The spinless Salpeter equation for two quarks of mass 0.5 GeV in a Song–Lin-type potential

In the continuum in three dimensions (ħ = c = 1, r in GeV⁻¹), H = 2√(p² + 0.25) + V(r), with V = −0.9/√r + 0.5√r. Bound the lowest level E for ℓ = 0, 1 and 2. Gaps are relative to the kinetic energy, without the rest mass.

Bounds are rounded outwards (lower ones down, upper ones up). Gaps and other percentages come from the printed numbers.

Two local substitutes for the root give lower bounds. One is Herbst's inequality, which in the sector ℓ is |p| ≥ C/r with C = 2Γ(ℓ/2 + 1)²/Γ(ℓ/2 + ½)². It's applied after √(p² + 0.25) ≥ s|p| + 0.5√(1 − s²) for any s in [0, 1]. The other uses that the square root is operator monotone: for any φ(r), 0.25 + p² ≥ M = 0.25 + φ′ + (2ℓ + 2)φ/r − φ², so H ≥ V + 2√M if M ≥ 0. From above, the root lies below each tangent (0.25 + p² + μ²)/(2μ), which gives a Schrödinger operator, and Ritz's method can take it exactly in momentum space. All bounds are proved in interval arithmetic. Brackets show the gap to the best bound on the other side.

For ℓ = 0, where the kinetic energy is about 0.440 (uncertified):
- With C = 2/π and s = 0.7, V + 1.4C/r ≥ 0.4662, with its minimum at r ≈ 1.3, and the mass adds about 0.7141, so E ≥ 1.180 (91%).
- φ = 0.5 gives M = 1/r and E ≥ 1.483 (22%), tightest at r ≈ 2.2.
- φ = 0.26 + 0.143r e^(−0.2r) gives M = 0.52/r + 0.1824 + 0.429e^(−0.2r) − 0.10296r e^(−0.2r) − 0.020449r²e^(−0.4r) and E ≥ 1.554 (5.7%), tightest at r ≈ 0.93 and 3.4.
- The best φ solves a Klein–Gordon problem: a validated node count shows 0.25 + p² ≥ max(1.566 − V, 0)²/4, so E ≥ 1.566 (3.0%).
- The nonrelativistic tangent μ = 0.5 adds 1 to the level of p²/0.5 + V, at most 0.6848, so E ≤ 1.685 (27%).
- The tangent μ = 0.71 adds about 1.0621 to the level of p²/0.71 + V, at most 0.5605, so E ≤ 1.623 (13%).
- The radial function e^(−0.57r) has ⟨V⟩ = 7√114 √π/950 ≈ 0.1394 and ⟨p²⟩ = 0.3249, so Jensen's inequality would put its kinetic term below 1.5165. Its momentum density, ∝ p²/(p² + 0.3249)⁴, gives about 1.4420, so E ≤ 1.582 (3.6%).
- Polynomials of 4, 6 and 8 terms times e^(−1.2r) give E ≤ 1.58029, 1.57902 and 1.57900 (1.0 s).
So 1.566 ≤ E ≤ 1.57900, a gap of 3.0%. The last Ritz step gained 0.15% of that.

For ℓ = 1, where the kinetic energy is about 0.456 (uncertified):
- With C = π/2 and s = 0.71, V + 1.42C/r ≥ 1.0883, with its minimum at r ≈ 3.2, and the mass adds about 0.7042, so E ≥ 1.792 (50%).
- φ = 0.5 gives M = 2/r and E ≥ 1.963 (13%), tightest at r ≈ 3.9.
- φ = 0.5 − 0.42r e^(−r) gives M = 2/r − 2.1e^(−r) + 0.84r e^(−r) − 0.1764r²e^(−2r) and E ≥ 1.995 (5.8%), tightest at r ≈ 4.0.
- The best φ gives E ≥ 2.0171 (1.0%).
- The nonrelativistic tangent μ = 0.5 adds 1 to the level of p²/0.5 + V, at most 1.12069, so E ≤ 2.1207 (23%).
- The tangent μ = 0.72 adds about 1.06722 to the level of p²/0.72 + V, at most 0.98180, so E ≤ 2.0491 (7.0%).
- The radial function r e^(−0.56r) has ⟨V⟩ = 621√7 √π/5120 ≈ 0.56878 and ⟨p²⟩ = 0.3136, so Jensen's inequality would put its kinetic term below 1.50147. Its momentum density, ∝ p⁴/(p² + 0.3136)⁶, gives about 1.45691, so E ≤ 2.0257 (1.9%).
- Polynomials of 4, 6 and 8 terms times r e^(−0.8r) give E ≤ 2.021667, 2.021666 and 2.021666 (1.2 s).
So 2.0171 ≤ E ≤ 2.021666, a gap of 1.0%. The last Ritz step gained under 0.1% of that.

For ℓ = 2, where the kinetic energy is about 0.488 (uncertified):
- With C = 8/π and s = 0.73, V + 1.46C/r ≥ 1.4589, with its minimum at r ≈ 4.9, and the mass adds about 0.6834, so E ≥ 2.142 (35%).
- φ = 0.5 gives M = 3/r and E ≥ 2.264 (9.7%), tightest at r ≈ 5.1.
- φ = 0.18 + 0.1042r e^(−0.1r) gives M = 1.08/r + 0.2176 + 0.7294e^(−0.1r) − 0.047932r e^(−0.1r) − 0.01085764r²e^(−0.2r) and E ≥ 2.3027 (1.8%), tightest at r ≈ 2.4 and 6.2.
- The best φ gives E ≥ 2.3090 (0.53%).
- The nonrelativistic tangent μ = 0.5 adds 1 to the level of p²/0.5 + V, at most 1.41646, so E ≤ 2.4165 (22%).
- The tangent μ = 0.74 adds about 1.07784 to the level of p²/0.74 + V, at most 1.25532, so E ≤ 2.3332 (5.0%).
- The radial function r² e^(−0.58r) has ⟨V⟩ ≈ 0.81896 and ⟨p²⟩ = 0.3364, so Jensen's inequality would put its kinetic term below 1.53154. Its momentum density, ∝ p⁶/(p² + 0.3364)⁸, gives about 1.49669, so E ≤ 2.3157 (1.4%).
- Polynomials of 4, 6 and 8 terms times r² e^(−0.8r) give E ≤ 2.311579, 2.311579 and 2.311579 (1.2 s).
So 2.3090 ≤ E ≤ 2.311579, a gap of 0.53%. The last Ritz step gained under 0.1% of that.

The step from ℓ = 0 to ℓ = 1 is therefore between 0.438 and 0.456 GeV.